Second-order bounds on the dipole moment μ_y of 2-pyrimidinone

2-Pyrimidinone, C₄H₄N₂O, is the planar ring NH–C(O)–N–CH–CH–CH, numbered 1 to 6 in that order, with O7 on C2. The ring atoms lie on a circle in the yz plane, with z pointing from its centre to N1 and numbers increasing from +z towards +y, and outside bonds are radial. It has N1–C2 = 1.41, C2–N3 = 1.40, N3–C4 = 1.30, C4–C5 = 1.43, C5–C6 = 1.37, C6–N1 = 1.36, C2–O7 = 1.21, N–H = 1.01 and C–H = 1.09 Å. Ĥ is the Coulomb Hamiltonian of 8 π electrons (42 more are frozen) in 7 orbitals: π₁² π₂² π₃² π₄² of Hartree–Fock (RHF) in cc-pVDZ, and the 3 virtual π combinations closest to the STO-3G space. Its rounded integrals define a finite-basis problem, not the continuum one. Energies are in Eh, with totals counted from E(RHF) = −337.586 Eh. The Fock levels are π₁ −0.624 (34% on N1), π₂ −0.493 (38% on O7), π₃ −0.467 (34% on C4), π₄ −0.335 (34% on C5), π₅ 0.165 (33% on C4), π₆ 0.250 (35% on C2) and π₇ 0.408 (22% on C2). Percentages are uncertified weights of orbitals on atoms and, below, of vectors in excitations i → a of the RHF determinant (only the largest are listed).

ψ is the lowest of 490 ¹A′ states (in Cs), and A is the dipole moment μ_y, Σqy over all charges q, about the centre of nuclear charge (in D). Operators are projected on these states. Enclose ⟨A⟩ in ψ with a width quadratic in the error of the trial states φ: configuration interaction truncated by excitation rank. A sharp floor under the second level may be used. Bounds are rounded outwards. Widths are taken from the printed bounds; other table entries, intermediate steps and diagnostics use unrounded values.

As exceptions, shares of the width and ratios quoted in the text come from the printed numbers. The bound s on the sine of φ's angle to ψ is rounded up.

The one-electron matrix of A has the rounded eigenvalues −9.37, −4.41, −4.03, 1.26, 1.48, 7.19, 7.36, and the frozen electrons add −2.16. Filling the unrounded ones from either end with 4 pairs gives A₋ = −35.3 ≤ A ≤ A₊ = 32.5. The second ¹A′ level (75% π₄ → π₅), rounded down, is β = 0.183. A verified Cholesky factorization of Ĥ − β plus a rank-one term proves that only ψ lies below it (this step needs the whole matrix, and is not timed below). Let E and a be the means in φ, r = (Ĥ − E)φ, σ = ‖r‖ and f = (A − a)φ. By Temple and Eckart, the sine of φ's angle to ψ is at most s = σ/√(σ² + (β − E)²).

For x ⊥ φ, subtracting [Ĥ, |x⟩⟨φ| − |φ⟩⟨x|] from A leaves ⟨A⟩ unchanged since ψ is an eigenstate (the hypervirial theorem). In φ, the mean becomes a′ = a − 2⟨r, x⟩ and the spread ρ = ‖f − Kx‖, where K is Ĥ − E projected off φ. Splitting ψ along and across φ then puts ⟨A⟩ between a′ ∓ 2sρ + s²(A∓ − a′ ∓ 2σ‖x‖), and solving Kx ≈ f removes the term linear in s.

CISDTQ has E = −0.0686 and σ = 0.01202, so s = 0.01202/√(0.01202² + 0.2516²) ≈ 0.0478. It has a = −5.717, ‖f‖ = 5.804 and ⟨r, f⟩ = −1.62×10⁻⁵. On f, K has mean 0.40186 and root mean square 0.41619, so the best multiple is x = (0.40186/0.41619²) f = 2.32 f, with ρ = 5.804×√(1 − (0.40186/0.41619)²) ≈ 1.51. With x minimizing ρ among m vectors f, Kf, …:
m | ms | ρ | ‖x‖ | a′ | 2sρ | lower | upper
0 | – | 5.80 | 0 | −5.717 | 0.554 | −6.4 | −5.0
1 | 3 | 1.51 | 13.5 | −5.717 | 0.144 | −5.93 | −5.48
2 | 9 | 0.907 | 14.6 | −5.714 | 0.0866 | −5.87 | −5.53
4 | 15 | 0.369 | 15.5 | −5.716 | 0.0352 | −5.82 | −5.59
8 | 22 | 0.0483 | 15.8 | −5.715 | 0.00461 | −5.79 | −5.62
16 | 31 | 0.000453 | 15.8 | −5.715 | 4.33×10⁻⁵ | −5.79 | −5.62

At m = 8 the bounds are −5.715 − 0.00461 − 0.00228×(29.58 + 0.38) and −5.715 + 0.00461 + 0.00228×(38.22 + 0.38). The two terms in ρ are then 5.4% of the width, against 79% at m = 0. The last x is 35% π₄ → π₅, 33% π₄ → π₆ and 7.6% π₃ → π₅, and its largest contributions to a′ − a are 0.00037 (π₂² π₃² π₄² → π₅² π₆² π₇²), 0.00036 (π₂² π₃² π₄ → π₅ π₆² π₇²) and 0.00028 (π₁ π₂² π₃ π₄ → π₅ π₆² π₇²).

Diagonalization gives −5.71, from which these errors are counted. Each row uses the first m within 15% of its best width, and the last column divides its width by 0.801, the distance from RHF's −6.516 to the uncertified true −5.715 (A₋ or A₊ marks a bound no better than that):
φ | dimension | σ | s | error of a | of the last a′ | width at m = 0 | m used | lower | upper | relative width
RHF | 1 | 0.245 | 0.802 | −0.80 | 0.18 | 64 | 0 | A₋ | 29 | 80
CISD | 91 | 0.0788 | 0.304 | −0.098 | −0.0041 | 15 | 4 | −9.0 | −1.6 | 9.2
CISDT | 255 | 0.0714 | 0.277 | −0.064 | −0.0066 | 13 | 4 | −8.5 | −2.3 | 7.7
CISDTQ | 420 | 0.0120 | 0.0478 | −0.0019 | −0.00010 | 1.4 | 8 | −5.79 | −5.62 | 0.21
CISDTQ5 | 480 | 0.00931 | 0.0370 | −0.0010 | −8.0×10⁻⁵ | 0.96 | 8 | −5.76 | −5.65 | 0.14

For RHF the commutator gains less than 15%. From CISD to CISDTQ5, s falls 8.2-fold, the plain width 16-fold and the corrected one 67-fold. The RHF value, −6.516, is first excluded by CISDTQ, and CISDTQ5 proves that correlation in this space raises ⟨A⟩ by 0.75 to 0.87 D. ⟨A⟩ is negative, as CISD is the first to prove. Of the uncertified shift, 0.801, changes of occupation (chiefly π₂ −0.039, π₃ −0.052, π₄ −0.060, π₅ +0.075 and π₆ +0.058) supply 0.176. The other 0.625 is off-diagonal, A_pq times the density matrix, with its largest terms from π₄–π₅ (2×2.29×0.0675 ≈ 0.31), π₃–π₅ (2×1.80×0.0392 ≈ 0.14) and π₃–π₄ (2×3.60×0.0154 ≈ 0.11).